How low can the energy of TeF₆ go?

106 nonrelativistic electrons move in the continuum among 7 fixed point nuclei: one of charge 52 and six of charge 9. All Coulomb terms are included. E is the infimum of the ground-state energy, in hartrees, over all positions of the nuclei at which balls around them don't overlap, of radius 1.4 bohr for Te and 1 bohr for F. Bound it by hand.

Final and intermediate bounds are rounded outwards (lower ones down, upper ones up) unless marked ≈, with the constant K rounded down. Gaps come from the printed bounds.

1. The united atom. Drop every repulsion, and give a nucleus of charge Z the share Z/106 of the kinetic energy. The Hamiltonian becomes an average of bare atoms of charge 106, whose shells fill as 2, 8, 18, 32, 46:
E ≥ −5618·(2 + 8/4 + 18/9 + 32/16 + 46/25) ≥ −55290.

2. The nearest nucleus. The potential is linear in each nuclear charge, so at worst each is 0 or 52. By Baxter's inequality the whole potential energy is at least −Σ 105/dᵢ, where dᵢ is electron i's distance from the nearest nucleus. The kinetic energy at density ρ is at least K∫ρ^(5/3) (Lieb–Thirring), with K = 2.23 (Frank, Hundertmark, Jex and Nam), and Kρ^(5/3) − Wρ ≥ −cW₊^(5/2) with c = 0.4(0.6/K)^(3/2). Here c ≤ 0.0559. For W = 105/d − 105/0.12, ∫W₊^(5/2) ≤ 7·(5π²/4)·105^(5/2)·√0.12 ≤ 3380000, so
E ≥ −0.0559·3380000 − 106·105/0.12 ≥ −281700.

3. Neutral balls. By Lieb and Oxford, Σ 1/rᵢⱼ averages at least the Hartree energy D less 1.68∫ρ^(4/3). Since 1.68ρ^(4/3) ≤ 0.12ρ^(5/3) + 0.84²ρ/0.12, that costs 0.84²·106/0.12 ≤ 623.3 and leaves K = 2.11, with c ≤ 0.0607. Replace D by its tangent at a set of spherical clouds, each of which screens one nucleus to W = Z(1 − r/R)²/r within a radius R that fits in its ball. By Newton's theorem the clouds' mutual energy cancels the nuclear repulsion. Each cloud's own energy is 2Z²/(3R), and ∫W^(5/2) = (2048π/693)Z^(5/2)√R.
Te, with R = 0.48: 2·52²/(3·0.48) + 0.0607·(2048π/693)·52^(5/2)·√0.48 ≤ 11370
F, with R = 0.85: 2·9²/(3·0.85) + 0.0607·(2048π/693)·9^(5/2)·√0.85 ≤ 189.8
So E ≥ −11370 − 6·189.8 − 623.3 ≥ −13140.

4. Separate atoms as the trial state. For this bound, take the fillings 1s² 2p⁶ 2s² 3d¹⁰ 3s² 3p⁶ 4f¹⁴ 4s² 4p⁶ 4d² and 1s² 2p⁶ 2s¹, which needn't be the atom's own. Average over determinants and drop exchange. By Newton's theorem each pair repels by at most ⟨1/r⟩ of its later member, so each subshell sees a point charge Z* and can be hydrogenic. Within a nodeless one there is a further factor 1 − C(4n, 2n)/16ⁿ, at most 5/8 for 1s, 0.73 for 2p, 0.78 for 3d and 0.81 for 4f. Some combination of hydrogenic 3d and 4d is orthogonal to the 3d already chosen, and serves as 4d with energy at most −Z*²/32; likewise for 2s, 3s, 3p, 4s and 4p.
Te 1s²: Z* = 52 − 5/16 = 51.6875, energy −2·51.6875²/2 ≤ −2671
Te 2p⁶: Z* = 52 − 2 − 2.5·0.73 = 48.175, energy −6·48.175²/8 ≤ −1740
Te 2s²: Z* = 52 − 8 − 0.5 = 43.5, energy −2·43.5²/8 ≤ −473
Te 3d¹⁰: Z* = 52 − 10 − 4.5·0.78 = 38.49, energy −10·38.49²/18 ≤ −823
Te 3s²: Z* = 52 − 20 − 0.5 = 31.5, energy −2·31.5²/18 ≤ −110
Te 3p⁶: Z* = 52 − 22 − 2.5 = 27.5, energy −6·27.5²/18 ≤ −252
Te 4f¹⁴: Z* = 52 − 28 − 6.5·0.81 = 18.735, energy −14·18.735²/32 ≤ −153
Te 4s²: Z* = 52 − 42 − 0.5 = 9.5, energy −2·9.5²/32 ≤ −5.6
Te 4p⁶: Z* = 52 − 44 − 2.5 = 5.5, energy −6·5.5²/32 ≤ −5.6
Te 4d²: Z* = 52 − 50 − 0.5 = 1.5, energy −2·1.5²/32 ≤ −0.14
F 1s²: Z* = 9 − 5/16 = 8.6875, energy −2·8.6875²/2 ≤ −75.47
F 2p⁶: Z* = 9 − 2 − 2.5·0.73 = 5.175, energy −6·5.175²/8 ≤ −20.08
F 2s¹: Z* = 9 − 8 = 1, energy −1²/8 ≤ −0.12
Adding the atoms, E ≤ −6233.34 − 6·95.67 ≤ −6800.

Result: −13140 ≤ E ≤ −6800. Relative to the trial state's total binding, 6800, the gaps are 713% (united atom), 4043% (Baxter and Lieb–Thirring) and 93.2% (neutral balls). Step 1 isn't extensive: for 4 copies of TeF₆ the united atom gives −89888·(2 + 8/4 + 18/9 + 32/16 + 50/25 + 72/36 + 98/49 + 128/64 + 16/81) ≈ −1456000, below step 2's −1126800.